Order of two Bloch levels at X in a face-centred cubic lattice with space group F23

A particle in the infinite continuum has H = −∇² + V, with

V = 2.5 C₁ − 3 C₂ − 1.5 C₃ − 0.4 C₄
C₁ = cos x cos y cos z
C₂ = sin x sin y sin z
C₃ = cos 3x cos y cos z + cyclic
C₄ = cos(4x + 2y) + cos(4x − 2y) + cyclic

Lengths are in units of a/2π and energies of (2πħ/a)²/2m, for a cube of side a. Reciprocal vectors G = (h, j, l) have integer entries that are all even or all odd, and |G|² = h² + j² + l².

At Bloch vector k = (1, 0, 0), sector A is odd under (x, y, z) → (−x, −y, z) and (−x, y, −z). Sector B is even under (−x, −y, z) and (−x, y, −z). Bound their lowest levels, E_A and E_B, and Δ = E_B − E_A. “+ cyclic” adds the two images, under x → y → z → x, of all the terms before it in its sum.

Bounds are rounded outwards (lower ones down, upper ones up), and each term in a sum's upper bound is rounded up. Percentages, and bounds on Δ for this V, come from the printed numbers.

Term by term V ≥ −(2.5×1 + 3×1 + 1.5×3 + 0.4×6) = −12.4, and subdividing the cell proves V ≥ v = −4.41.

Sector A has symmetrized waves of kinetic energy 1, 2, 5, …, of which twelve are needed.

function | kinetic energy t | mean square
f₁ = sin x | 1 | 1/2
f₂ = sin y sin z | 2 | 1/4
f₃ = cos 2x sin y sin z | 6 | 1/8
f₄ = sin 2x cos y cos z | 6 | 1/8
f₅ = sin 3x cos 2y | 13 | 1/4
f₆ = sin 2x cos 3y cos z | 14 | 1/8
f₇ = sin 2x cos y cos 3z | 14 | 1/8
f₈ = sin x cos 4z | 17 | 1/4
f₉ = sin 4x cos y cos z | 18 | 1/8
f₁₀ = sin x cos 4y cos 2z | 21 | 1/8
f₁₁ = sin 3x cos 4z | 25 | 1/4
f₁₂ = sin 5x cos 2y | 29 | 1/4

C₁f₁ = (1/2) f₄
C₂f₁ = (1/2) f₂ − (1/2) f₃
C₃f₁ = −(1/2) f₄ + (1/2) f₆ + (1/2) f₇ + (1/2) f₉
C₄f₁ = −f₅ − f₈ + 2 f₁₀ + f₁₁ + f₁₂
Vf₁ = −1.5 f₂ + 1.5 f₃ + 2 f₄ + 0.4 f₅ − 0.75 f₆ − 0.75 f₇ + 0.4 f₈ − 0.75 f₉ − 0.8 f₁₀ − 0.4 f₁₁ − 0.4 f₁₂

So f₁ has energy θ = 1, and squared couplings (after normalization) w₂ = 1.5²/2 = 1.125, w₃ = 1.5²/4 = 0.5625, w₄ = 2²/4 = 1, w₅ = 0.4²/2 = 0.08, w₆ = 0.75²/4 = 0.140625, w₇ = 0.75²/4 = 0.140625, w₈ = 0.4²/2 = 0.08, w₉ = 0.75²/4 = 0.140625, w₁₀ = 0.8²/4 = 0.16, w₁₁ = 0.4²/2 = 0.08 and w₁₂ = 0.4²/2 = 0.08. W = V − v is nonnegative with mean 4.41 in f₁, so Cauchy–Schwarz gives W ≥ |Wf₁⟩⟨Wf₁|/⟨f₁, Wf₁⟩ (Aronszajn). This rank-one term lifts the lowest level of −∇² + v from −3.41 to at least E, for any E between that and the next level, −2.41, at which Σ w/(t + v − E) ≤ 4.41²/(E + 3.41) − 4.41. At E = −2.49 the left side is 1.125/0.08 + 1.5625/4.08 + 0.08/11.08 + 0.28125/12.08 + 0.08/15.08 + 0.140625/16.08 + 0.16/19.08 + 0.08/23.08 + 0.08/27.08 ≤ 14.063 + 0.383 + 0.008 + 0.024 + 0.006 + 0.009 + 0.009 + 0.004 + 0.003 = 14.509 and the right is at least 16.729, so E_A ≥ −2.49. V averages 0 in f₂, so f₁ + u f₂ has energy (1 − 1.5 u + u²)/(1 + 0.5 u²), and u = 0.9 gives E_A ≤ 0.33.

Sector B starts at t = 1, 2, 5, …, of which 14 are needed.

function | t | mean square
g₁ = cos x | 1 | 1/2
g₂ = cos y cos z | 2 | 1/4
g₃ = cos 2x cos y cos z | 6 | 1/8
g₄ = sin 2x sin y sin z | 6 | 1/8
g₅ = cos 3y cos z | 10 | 1/4
g₆ = cos y cos 3z | 10 | 1/4
g₇ = cos 3x cos 2y | 13 | 1/4
g₈ = cos 2x cos 3y cos z | 14 | 1/8
g₉ = cos 2x cos y cos 3z | 14 | 1/8
g₁₀ = cos x cos 4z | 17 | 1/4
g₁₁ = cos 4x cos y cos z | 18 | 1/8
g₁₂ = cos x cos 4y cos 2z | 21 | 1/8
g₁₃ = cos 3x cos 4z | 25 | 1/4
g₁₄ = cos 5x cos 2y | 29 | 1/4

C₁g₁ = (1/2) g₂ + (1/2) g₃
C₂g₁ = (1/2) g₄
C₃g₁ = (1/2) g₃ + (1/2) g₅ + (1/2) g₆ + (1/2) g₈ + (1/2) g₉ + (1/2) g₁₁
C₄g₁ = g₇ + g₁₀ + 2 g₁₂ + g₁₃ + g₁₄
Vg₁ = 1.25 g₂ + 0.5 g₃ − 1.5 g₄ − 0.75 g₅ − 0.75 g₆ − 0.4 g₇ − 0.75 g₈ − 0.75 g₉ − 0.4 g₁₀ − 0.75 g₁₁ − 0.8 g₁₂ − 0.4 g₁₃ − 0.4 g₁₄

Here θ = 1, and w₂ = 1.25²/2 = 0.78125, w₃ = 0.5²/4 = 0.0625, w₄ = 1.5²/4 = 0.5625, w₅ = 0.75²/2 = 0.28125, w₆ = 0.75²/2 = 0.28125, w₇ = 0.4²/2 = 0.08, w₈ = 0.75²/4 = 0.140625, w₉ = 0.75²/4 = 0.140625, w₁₀ = 0.4²/2 = 0.08, w₁₁ = 0.75²/4 = 0.140625, w₁₂ = 0.8²/4 = 0.16, w₁₃ = 0.4²/2 = 0.08 and w₁₄ = 0.4²/2 = 0.08. Now W has mean 4.41, and E = −2.46 lies between −3.41 and −2.41. The sum is 0.78125/0.05 + 0.625/4.05 + 0.5625/8.05 + 0.08/11.05 + 0.28125/12.05 + 0.08/15.05 + 0.140625/16.05 + 0.16/19.05 + 0.08/23.05 + 0.08/27.05 ≤ 15.625 + 0.155 + 0.070 + 0.008 + 0.024 + 0.006 + 0.009 + 0.009 + 0.004 + 0.003 = 15.913, against 4.41²/0.95 − 4.41 ≥ 16.061, so E_B ≥ −2.46. V averages 0 in g₂, so g₁ + u g₂ has energy (1 + 1.25 u + u²)/(1 + 0.5 u²), and u = −0.82 gives E_B ≤ 0.49.

So far −2.79 ≤ Δ ≤ 2.98, which leaves the order open. Now let P project on a sector's n functions of least kinetic energy, listed above or not. Ritz's upper bound ignores the rest. Schur's lower bound keeps the couplings to them, but lowers V to −4.41 among them. Aronszajn's lowers W = V + 4.41 ≥ 0 to WP(PWP)⁻¹PW, and also bounds the second level, which Temple's inequality needs.

sector | n | Ritz (upper) | Schur | Aronszajn | Temple | (upper − best lower)/splitting | time
A | 1 | 1.00 | −2.75 | −2.49 | no bound | 1125% | 34 ms
A | 4 | 0.26 | −0.43 | −0.33 | −1.83 | 190% | 46 ms
A | 9 | 0.042 | −0.024 | −0.022 | −0.367 | 21% | 47 ms
A | 21 | 0.011 | −0.015 | −0.014 | −0.195 | 8.1% | 76 ms
A | 49 | −0.00910 | −0.00984 | −0.00983 | −0.02032 | 0.24% | 0.1 s
A | 113 | −0.0097440 | −0.0097540 | −0.0097539 | −0.0100283 | 0.0032% | 0.4 s
A | 214 | −0.00975330 | −0.00975342 | −0.00975343 | −0.00975817 | 3.9×10⁻⁵% | 0.96 s
B | 1 | 1.00 | −2.65 | −2.46 | no bound | 1116% | 16 ms
B | 4 | 0.48 | 0.02 | 0.09 | −0.79 | 126% | 18 ms
B | 9 | 0.37 | 0.26 | 0.26 | −0.12 | 35% | 21 ms
B | 21 | 0.316 | 0.297 | 0.297 | 0.140 | 6.1% | 25 ms
B | 49 | 0.30105 | 0.30030 | 0.30031 | 0.28887 | 0.24% | 56 ms
B | 113 | 0.3004001 | 0.3003908 | 0.3003909 | 0.3001172 | 0.0030% | 0.2 s
B | 214 | 0.30039158 | 0.30039142 | 0.30039141 | 0.30038465 | 5.2×10⁻⁵% | 0.7 s

Hence 0.31014472 ≤ Δ ≤ 0.31014500, and A is lower. Among all the levels at this k (uncertified), E_A is band 1 and E_B is band 2.

First-order perturbation theory gives Δ = 0, missing the splitting. Second order gives 1 − 1.125/1 − 1.5625/5 − 0.08/12 − 0.28125/13 − 0.08/16 − 0.140625/17 − 0.16/20 − 0.08/24 − 0.08/28 ≈ −0.493 for A, which is provably too low, by about 156% of |Δ|. For B it gives 1 − 0.78125/1 − 0.625/5 − 0.5625/9 − 0.08/12 − 0.28125/13 − 0.08/16 − 0.140625/17 − 0.16/20 − 0.08/24 − 0.08/28 ≈ −0.025, which is provably too low, by about 105% of |Δ|.

By Hellmann–Feynman, ⟨C⟩ is a level's slope in that term's amplitude. Every term has mean 0 in f₁ and g₁. The means in the converged states are uncertified, and the last column is proved.

term | mean in state A | in state B | Δ without the term
C₁ | −0.06 | −0.31 | [0.616, 0.617]
C₂ | 0.41 | 0.07 | [−0.358, −0.357]
C₃ | 0.11 | 0.08 | [0.154, 0.155]
C₄ | 0.09 | 0.04 | [0.293, 0.294]

Removing C₂ reverses the order.